25 + 8 + 2 unequal charges on the sphere S³ with the Coulomb repulsion 1/r

35 classical particles lie on the unit sphere in ℝ⁴: 25 of kind A with charge q = 1, 8 of kind B with charge q = 6 and 2 of kind C with charge q = 10. A pair at chord distance r has the energy qq′ times 1/r. Enclose the lowest total energy E₀.

Bounds are rounded outwards (lower ones down, upper ones up). Unless stated otherwise, gaps come from the printed bounds.

With t = x·y = 1 − r²/2, two unit charges have f(t) = 1/(2 − 2t)^(1/2). The zonal polynomials of S³ are P₁ = t, P₂ = (4t² − 1)/3, P₃ = 2t³ − t, P₄ = (16t⁴ − 12t² + 1)/5, … By the addition theorem, Σ_ij z_i z_j P_k(t_ij) ≥ 0 for any weights z.

First take z = q. Then any h = Σ c_k P_k ≤ f with c₁, c₂, … ≥ 0 gives E₀ ≥ [8649c₀ − 513h(1)]/2, as Σq = 93 and Σq² = 513. That is the Delsarte–Yudin problem for M = 961/57 ≈ 16.86 equal particles. If their low multipoles vanished, a particle's partners would have Σ t^j = M⟨t^j⟩ − 1, with the uniform average ⟨t^j⟩, that is −1, 3.2149, −1, 1.1075, −1, … The best h of degree m touches f at the nodes t of their Gauss or Radau rule, with weights w, and proves 256.5 Σ w f. The table uses the unrounded t and w.
m | t (w) | f(t) | lower bound
1 | −0.063 (15.86) | 0.6858 | 2789
2 | −1 (2.93), 0.149 (12.93) | 0.5000, 0.7665 | 2918
3 | −0.577 (6.81), 0.324 (9.05) | 0.5631, 0.8599 | 2979.4
4 | −1 (0.63), −0.472 (6.97), 0.353 (8.26) | 0.5000, 0.5829, 0.8794 | 2985.8

A single h touches f at the same t for all pairs, whatever their charges. Instead give pairs of the kinds a and b their own h_ab = c_ab + Σ G_k[a, b] P_k ≤ f. If the matrices G_k are positive semidefinite, each multipole term T_k = ½ Σ_ij q_i q_j G_k[a_i, a_j] P_k(t_ij) is nonnegative, and E is a constant plus Σ_pairs qq′(f − h_ab) + Σ T_k. A certificate of degree 3, checked in interval arithmetic, is
h_AA = 0.7867 + 0.531 P₁ + 0.335 P₂ + 0.223 P₃
h_AB = 0.7873 + 0.487 P₁ + 0.278 P₂ + 0.133 P₃
h_AC = 0.7822 + 0.458 P₁ + 0.239 P₂ + 0.096 P₃
h_BB = 0.78 + 0.448 P₁ + 0.232 P₂ + 0.081 P₃
h_BC = 0.7724 + 0.421 P₁ + 0.199 P₂ + 0.058 P₃
h_CC = 0.7641 + 0.396 P₁ + 0.171 P₂ + 0.042 P₃
The G_k pass an exact positivity test, with determinants 2.1×10⁻⁷, 6.5×10⁻⁸, 1.3×10⁻⁷. The constant is qq′c_ab for each pair, less ½q² Σ_k G_k[a, a] for each particle:
E₀ ≥ 300 × 0.7867 + 1200 × 0.7873 + 500 × 0.7822 + 1008 × 0.78 + 960 × 0.7724 + 100 × 0.7641 − 12.5 × 1.089 − 144 × 0.761 − 100 × 0.609 = 2991.9275.

Semidefinite programs give the best certificates. The middle columns are the dual optimum's nearest shell with at least 0.05 partners, as t (partners), and are uncertified.
degree | A around A | A around B | A around C | B around B | B around C | C around C | lower bound | seconds
1 | 0.037 (24) | −0.018 (25) | −0.064 (25) | −0.076 (7) | −0.125 (8) | −0.175 (1) | 2792 | 0.08
2 | 0.303 (19.73) | 0.219 (21.1) | 0.146 (16.83) | 0.125 (5.39) | 0.045 (7.2) | −0.042 (1) | 2923.5 | 0.1
3 | 0.567 (14.28) | 0.428 (10.83) | 0.305 (17.52) | 0.276 (5.09) | 0.145 (4.56) | 0.009 (0.87) | 2992.5 | 0.1
5 | 0.736 (7.1) | 0.498 (10.27) | 0.396 (12.19) | 0.276 (4.38) | 0.153 (5.02) | 0.011 (1) | 3012.64 | 0.2
7 | 0.772 (4.51) | 0.546 (9.54) | 0.428 (11.43) | 0.28 (3.9) | 0.154 (5.12) | 0.021 (0.65) | 3017.28 | 0.4
12 | 0.779 (3.47) | 0.556 (9.81) | 0.444 (11.75) | 0.283 (3.53) | 0.153 (4.99) | 0.023 (0.4) | 3018.10 | 0.8
20 | 0.779 (3.47) | 0.556 (9.81) | 0.444 (11.75) | 0.283 (3.53) | 0.153 (4.99) | 0.023 (0.4) | 3018.10 | 1.3

The best of 800 numerical descents has its nearest pairs in these ranges (up to four in a row).
pairs | t (partners) | energy of all such pairs
A around A | 0.85 to −0.92 (23.92), −0.99 (0.08) | 255.72
A around B | 0.61 to −0.71 (23.25), −0.8 to −0.97 (1.75) | 919.91
A around C | 0.51 to 0.34 (11.5), 0.03 (0.5), −0.05 to −0.14 (4), −0.25 to −0.34 (2) | 381.14
B around B | 0.34 to 0.23 (4.25), −0.23 (0.25), −0.36 to −0.37 (0.5), −0.55 to −0.56 (0.5) | 743.41
B around C | 0.2 to 0.13 (4), −0.33 to −0.4 (2.5), −0.77 to −0.81 (1.5) | 647.05
C around C | 0.04 (1) | 72.16
So 3018.10 ≤ E₀ ≤ 3019.39. Relative to the correlation energy (the 433.6 saved over random positions), the gap is 7.7% with a single h of degree 4, and with matrices 52% at degree 1, 22% at 2, 6.2% at 3, 1.6% at 5, 0.49% at 7, 0.30% at 12 and 0.30% at 20.

From unrounded values, the last gap comes from f − h on AB pairs (20%), f − h on AA pairs (16%), T₈ (14%), T₉ (8%) and other terms, each no larger (42% in all). In the degree-20 certificate, the top eigenvectors of G₁, G₂, …, times the charges, weight a C 8.11, 5.9, 3.35, 0.93, −0.93, −1.87, −1.67, −0.23 times as much as an A, against the charge ratio 10.